Bounds on the charge gap of a C₁₂H₁₂ hydrocarbon with one pentagon in the Hubbard model

The molecule is C₁₂H₁₂, with the SMILES C=CC1=C(C=C)C(=C)C(=C)C1=C. Its 12 carbons, numbered in that order, have one π orbital each, and the 12 bonds are 1–2–3–4–5–6, 7–8, 9–10, 11–12, 3–11, 4–7, 7–9 and 9–11. The Hamiltonian is H = −t Σ hᵢⱼ + U Σ nᵢ↑nᵢ↓, where hᵢⱼ = Σσ (c†ᵢσ cⱼσ + h.c.) hops along a bond. Here t = 1 and U = 8, so energies are in units of t.

E(N) is the lowest energy of this finite lattice model with N π electrons and any spin. We bound Δ = E(13) + E(11) − 2E(12), the model's ionization energy less its electron affinity.

Bounds are rounded outwards (lower ones down, upper ones up). Differences and percentages come from the printed numbers.

The Hückel levels are −2.4433, −1.5115, −1.4812, −1, −0.6465, −0.2894, 0.3111, 0.5614, 1, 1.2249, 2.1044 and 2.1701, so 12 free electrons close a shell below a gap of 0.6005. Atom by atom, the frontier orbitals are (0.36, 0.10, −0.33, −0.33, 0.10, 0.36, 0.13, 0.44, −0.08, −0.28, 0.13, 0.44) at −0.2894 and (0.41, −0.13, −0.37, 0.37, 0.13, −0.41, 0.13, −0.41, 0, 0, −0.13, 0.41) at 0.3111.

energy | N = 11 | N = 12 | N = 13 | second difference
free electrons | −14.4544 | −14.7438 | −14.4327 | 0.6005
least interaction energy | 0 | 0 | 8 | 8
best determinant found (upper bounds) | −3.972 | −2.714 | 4.002 | 5.458
Lanczos vector (upper bounds) | −5.585 | −3.863 | 2.375 | 4.516

The Lanczos vectors have spins 1/2, 0 and 1/2. To prove Δ > 0, lower bounds on E(11) and E(13) must add up to more than 2×(−3.863) = −7.726. For each N we minimize ⟨H⟩ over moments for which ⟨A†B⟩ is a positive semidefinite matrix and ⟨A†(Σnᵢ − N)⟩ = 0, averaging over the symmetry (1↔6, 2↔5, 3↔4, 7↔11, 8↔12), and verify the dual solution in interval arithmetic. For N = 11 and 13 every multiplet has a member with total Sᶻ = ½, so that is fixed too. Rung 0 draws A and B from 1, cᵢσ, nᵢ, nᵢ↑nᵢ↓, cᵢ↑cᵢ↓ and the spins Sᵢ, and each later rung adds a family, all together with adjoints, spin-rotated images and i ↔ j.

rung | added | most moments | seconds | E(11) ≥ | E(12) ≥ | E(13) ≥ | Δ ≥ | Δ ≤
0 | – | 474 | 0.9 | −14.455 | −14.742 | −6.433 | −13.162 | 26.274
1 | nᵢ↓cᵢ↑ on the 12 atoms | 680 | 1.3 | −7.295 | −5.049 | 0.726 | 1.157 | 6.888
2 | Sᶻᵢcⱼ↑ + S⁻ᵢcⱼ↓ on the 12 bonds | 1443 | 7.9 | −6.424 | −4.333 | 1.553 | 2.855 | 5.456
3 | Sᶻᵢcₖ↑ + S⁻ᵢcₖ↓ on the 17 pairs i, k two bonds apart | 3401 | 61 | −6.210 | −4.058 | 1.773 | 3.289 | 4.906
4 | c†ᵢσ cⱼσ′ and cᵢσ cⱼσ′ on the 12 bonds | 4355 | 104 | −6.185 | −4.056 | 1.798 | 3.339 | 4.902

Rung 1 is the first to prove Δ > 0. By the last, 12 electrons are favoured over both 11 and 13 for every chemical potential between −3.863 + 6.185 = 2.322 and 1.798 + 3.863 = 5.661. From rung 1 on, the interaction provably widens the free gap of 0.6005. Rung 3 shows that the determinants' 5.458 is too high. The last brackets on the three energies are 0.600, 0.193 and 0.577 wide, which makes that on Δ 1.563 wide, or 35% of the trial states' |Δ|.

Rung 2 gives these bounds when it is told less about the sector.

rung 2 with | E(11) ≥ | E(12) ≥ | E(13) ≥ | Δ ≥ | Δ ≤
no condition on Sᶻ | −6.452 | −4.333 | 1.531 | 2.805 | 5.456
only ⟨Σnᵢ⟩ = N | −6.452 | −4.333 | 1.531 | 2.805 | 5.456

These are some of the last rung's uncertified moments, with the symmetry-averaged trial states' in brackets.

moment | N = 11 | N = 12 | N = 13
⟨n₁⟩ | 0.968 (0.970) | 1.000 (1.000) | 1.030 (1.028)
⟨n₂⟩ | 0.933 (0.939) | 1.000 (1.000) | 1.064 (1.058)
⟨n₃⟩ | 0.857 (0.820) | 1.000 (1.000) | 1.148 (1.192)
⟨n₇⟩ | 0.876 (0.881) | 1.000 (1.000) | 1.126 (1.126)
⟨n₈⟩ | 0.951 (0.951) | 1.000 (1.000) | 1.047 (1.040)
⟨n₉⟩ | 0.880 (0.916) | 1.000 (1.000) | 1.122 (1.087)
⟨n₁₀⟩ | 0.951 (0.962) | 1.000 (1.000) | 1.047 (1.025)
Σ⟨nᵢ↑nᵢ↓⟩ | 0.337 (0.356) | 0.451 (0.432) | 1.341 (1.357)

For other values of U rung 2 gives:

U | E(11) | E(12) | E(13) | Δ ≥ | trial Δ | Δ ≤
1 | [−12.288, −12.190] | [−12.092, −12.012] | [−11.281, −11.177] | 0.455 | 0.657 | 0.817
2 | [−10.662, −10.387] | [−10.032, −9.804] | [−8.674, −8.389] | 0.272 | 0.832 | 1.288
4 | [−8.512, −7.924] | [−7.198, −6.744] | [−4.544, −3.953] | 0.432 | 1.611 | 2.519
16 | [−4.939, −4.052] | [−2.299, −2.012] | [11.052, 11.918] | 10.137 | 11.890 | 12.464